Interpolating in the repulsion: masses 5/4, 1 and ∞ and charges −1, −0.9 and 4/3

In the 3D continuum (ħ = 1), three particles with masses 5/4, 1 and ∞ and charges −1, −0.9 and 4/3 have
H = 0.4p₁² + p₂²/2 + 0.9/r₁₂ − 4/(3r₁₃) − 1.2/r₂₃.
E is the bottom of the spectrum, with particle 3 fixed.

Final and intermediate bounds are rounded outwards (lower ones down, upper ones up), with their coefficients rounded in the safe direction. Gaps come from the printed bounds.

1. Bazley's bound. Without 0.9/r₁₂ the ground state is exp(−5r₁₃/3 − 1.2r₂₃), at −10/9 − 0.72 = −412/225, and the next level is 0.54 higher. That alone gives E ≥ −1.8312. The bare ground state has ⟨r₁₂⟩ = 3/(10/3) + 3/2.4 − (3·(5/3)² + 7·(5/3)·1.2 + 3·1.2²)/(2·(43/15)³) ≤ 1.585, so by Cauchy–Schwarz 0.9/r₁₂ is at least 0.9/1.585 times its projector. That lifts this one state and leaves the next level where it is.
E ≥ −412/225 + min(0.9/1.585, 0.54) = −581/450 ≥ −1.2912. Let E(c) be the energy with c/r₁₂ as the repulsion. The same value −581/450 already bounds E(0.856), since 0.54·1.585 ≤ 0.856, so the rest of the repulsion has gone unused.

2. A coupling at which nothing binds. Below the threshold, the deeper atom's energy, E(c) would be an eigenvalue (HVZ theorem), with an eigenfunction ψ. Following Lieb, take the inner product of its equation with r₁₃ψ. The p₁² term is positive by Hardy's inequality, particle 2's atom minus E(c) is positive, and particle 1's attraction gives minus its coupling. Adding the same for r₂₃ψ, c⟨(r₁₃ + r₂₃)/r₁₂⟩ is less than the sum of the attractive couplings, and it is at least c by the triangle inequality. At c = 4/3 + 1.2 = 38/15 no eigenvalue can lie below the threshold, so E(38/15) = −10/9.

3. Chords. E(c) is an infimum of linear functions, so it lies above its chords. More is true: after the best dilation a state has √(−⟨H⟩) = (net attraction)/(2√(kinetic energy)), which is linear in c, so their supremum √(−E) is convex and lies below its chords.
On the chord from c = 0 to 38/15, E = E(0.9) gives the far end the weight 0.9/(38/15) = 27/76:
E ≥ −(49/76)·(412/225) − (27/76)·(10/9) ≥ −1.5754,
E ≥ −((49/76)·√(412/225) + (27/76)·√(10/9))² ≥ −1.5549.
On the chord from c = 0.856 to 38/15, E = E(0.9) gives the far end the weight (0.9 − 0.856)/(38/15 − 0.856) = 33/1258:
E ≥ −(1225/1258)·(581/450) − (33/1258)·(10/9) ≥ −1.2864,
E ≥ −((1225/1258)·√(581/450) + (33/1258)·√(10/9))² ≥ −1.2863.

4. A trial state. Any state's mean energy bounds E from above. Put r₁₂ = x + y, r₁₃ = x + z, r₂₃ = y + z, with volume r₁₂r₁₃r₂₃ dx dy dz. For the weight exp(−αx − βy − γz), let Π = αβγ. In units of 1/Π³, the overlap (the integral of 1) is 2(α + β + γ)(αβ + αγ + βγ) − 4Π, and the integral of 1/r₁₂ is 2α²β² + (α + β + γ)Π. By parts, ψ = e^(−F) has ⟨p²⟩ = ⟨∇²F⟩/2. Between two exponentials with exponents a, b and a′, b′ at a particle, its p² gives (a + b)(a′ + b′) − (ab′ + a′b)(1 − cos θ), with θ the angle there, and the integral of 1 − cos θ₁ is 4α²(β + γ). Take ψ = φ + 0.8χ, with φ = exp(2r₁₂ − 7r₁₃ − 7r₂₃) and χ = exp(−8r₁₃ − 2r₂₃).
φ² has (α, β, γ) = (10, 10, 28), Π = 2800 and overlap 2·48·660 − 4·2800 = 52160. 1/r₁₂ gives 2·100² + 134400 = 154400, 1/r₁₃ gives 2·280² + 134400 = 291200 and 1/r₂₃ gives 2·280² + 134400 = 291200.
Then p₁² gives −2·154400 + 7·291200 = 1729600 and p₂² gives −2·154400 + 7·291200 = 1729600. The kinetic energy is 0.4·1729600 + (1/2)·1729600 = 1556640 and the net attraction is −0.9·154400 + (4/3)·291200 + 1.2·291200 = 1796240/3.
φχ has (α, β, γ) = (13, 7, 24), Π = 2184 and overlap 2·44·571 − 4·2184 = 41512. 1/r₁₂ gives 2·91² + 96096 = 112658, 1/r₁₃ gives 2·312² + 96096 = 290784 and 1/r₂₃ gives 2·168² + 96096 = 152544. The three 1 − cos θ give 20956, 7252 and 46080.
Then p₁² gives 40·41512 + 16·20956 = 1995776 and p₂² gives 10·41512 + 4·7252 = 444128. The kinetic energy is 0.4·1995776 + (1/2)·444128 = 1020374.4 and the net attraction is −0.9·112658 + (4/3)·290784 + 1.2·152544 = 469372.6.
χ² has (α, β, γ) = (16, 4, 20), Π = 1280 and overlap 2·40·464 − 4·1280 = 32000. 1/r₁₂ gives 2·64² + 51200 = 59392, 1/r₁₃ gives 2·320² + 51200 = 256000 and 1/r₂₃ gives 2·80² + 51200 = 64000.
Then p₁² gives 8·256000 = 2048000 and p₂² gives 2·64000 = 128000. The kinetic energy is 0.4·2048000 + (1/2)·128000 = 883200 and the net attraction is −0.9·59392 + (4/3)·256000 + 1.2·64000 = 5470208/15.
Relative to φ², the other two have the weights 1.6·(50/39)³ ≈ 3.371601 and 0.64·(35/16)³ ≈ 6.699219. The sums are about 406497 for the norm, 10913700 for the kinetic energy and 4624360 for the attraction.
Multiplying the exponents by λ gives ⟨H⟩ ≤ 26.8482λ² − 11.3761λ. At λ ≈ 0.2119, E ≤ −11.3761²/(4·26.8482) ≤ −1.2050.

Result: −1.2863 ≤ E ≤ −1.2050. Relative to the threshold's magnitude, 10/9, the gaps are 56.4% (no repulsion), 7.8% (Bazley), 33.3% (chord from 0), 31.5% (its square-root form), 7.3% (chord from 0.856) and 7.3% (square-root chord from 0.856). A large basis gives −1.2078 (uncertified), 0.0785 above the lower bound and 0.0028 below the upper. The last particle's binding energy is between 0.0938 and 0.1752.

Second case. Three particles with masses 5/4, 1 and ∞ and charges −1, −0.8 and 4/3 have
H = 0.4p₁² + p₂²/2 + 0.8/r₁₂ − 4/(3r₁₃) − 16/(15r₂₃).

1. Bazley's bound. Without 0.8/r₁₂ the ground state is exp(−5r₁₃/3 − 16r₂₃/15), at −10/9 − 128/225 = −1.68, and the next level is 32/75 higher. That alone gives E ≥ −1.68. The bare ground state has ⟨r₁₂⟩ = 3/(10/3) + 3/(32/15) − (3·(5/3)² + 7·(5/3)·(16/15) + 3·(16/15)²)/(2·(41/15)³) ≤ 1.714, so by Cauchy–Schwarz 0.8/r₁₂ is at least 0.8/1.714 times its projector.
E ≥ −1.68 + min(0.8/1.714, 32/75) = −94/75 ≥ −1.2534. The same value −94/75 already bounds E(0.732), since (32/75)·1.714 ≤ 0.732, so the rest of the repulsion has gone unused.

2. A coupling at which nothing binds. At c = 4/3 + 16/15 = 2.4 no eigenvalue can lie below the threshold, so E(2.4) = −10/9.

3. Chords.
On the chord from c = 0 to 2.4, E = E(0.8) gives the far end the weight 0.8/2.4 = 1/3:
E ≥ −(2/3)·1.68 − (1/3)·(10/9) = −1006/675 ≥ −1.4904,
E ≥ −((2/3)·√1.68 + (1/3)·√(10/9))² ≥ −1.4774.
On the chord from c = 0.732 to 2.4, E = E(0.8) gives the far end the weight (0.8 − 0.732)/(2.4 − 0.732) = 17/417:
E ≥ −(400/417)·(94/75) − (17/417)·(10/9) = −4682/3753 ≥ −1.2476,
E ≥ −((400/417)·√(94/75) + (17/417)·√(10/9))² ≥ −1.2474.

4. A trial state. Take ψ = φ + χ, with φ = exp(−5r₁₃ − r₂₃) and χ = exp(r₁₂ − 4r₁₃ − 4r₂₃).
φ² has (α, β, γ) = (10, 2, 12), Π = 240 and overlap 2·24·164 − 4·240 = 6912. 1/r₁₂ gives 2·20² + 5760 = 6560, 1/r₁₃ gives 2·120² + 5760 = 34560 and 1/r₂₃ gives 2·24² + 5760 = 6912.
Then p₁² gives 5·34560 = 172800 and p₂² gives 6912. The kinetic energy is 0.4·172800 + (1/2)·6912 = 72576 and the net attraction is −0.8·6560 + (4/3)·34560 + (16/15)·6912 = 48204.8.
φχ has (α, β, γ) = (8, 4, 14), Π = 448 and overlap 2·26·200 − 4·448 = 8608. 1/r₁₂ gives 2·32² + 11648 = 13696, 1/r₁₃ gives 2·112² + 11648 = 36736 and 1/r₂₃ gives 2·56² + 11648 = 17920. The three 1 − cos θ give 4608, 1408 and 9408.
Then p₁² gives 15·8608 + 5·4608 = 152160 and p₂² gives 3·8608 + 1408 = 27232. The kinetic energy is 0.4·152160 + (1/2)·27232 = 74480 and the net attraction is −0.8·13696 + (4/3)·36736 + (16/15)·17920 = 57139.2.
χ² has (α, β, γ) = (6, 6, 16), Π = 576 and overlap 2·28·228 − 4·576 = 10464. 1/r₁₂ gives 2·36² + 16128 = 18720, 1/r₁₃ gives 2·96² + 16128 = 34560 and 1/r₂₃ gives 2·96² + 16128 = 34560.
Then p₁² gives −18720 + 4·34560 = 119520 and p₂² gives −18720 + 4·34560 = 119520. The kinetic energy is 0.4·119520 + (1/2)·119520 = 107568 and the net attraction is −0.8·18720 + (4/3)·34560 + (16/15)·34560 = 67968.
Relative to φ², the other two have the weights 2·(15/28)³ ≈ 0.3074891 and (5/12)³ ≈ 0.07233796. The sums are about 10315.81 for the norm, 103259.0 for the kinetic energy and 70691.15 for the attraction.
Multiplying the exponents by λ gives ⟨H⟩ ≤ 10.0098λ² − 6.85269λ. At λ ≈ 0.3423, E ≤ −6.85269²/(4·10.0098) ≤ −1.1728.

Result: −1.2474 ≤ E ≤ −1.1728. Relative to the threshold's magnitude, 10/9, the gaps are 45.6% (no repulsion), 7.3% (Bazley), 28.6% (chord from 0), 27.4% (its square-root form), 6.7% (chord from 0.732) and 6.7% (square-root chord from 0.732). A large basis gives −1.1752 (uncertified). The last particle's binding energy is between 0.0616 and 0.1363.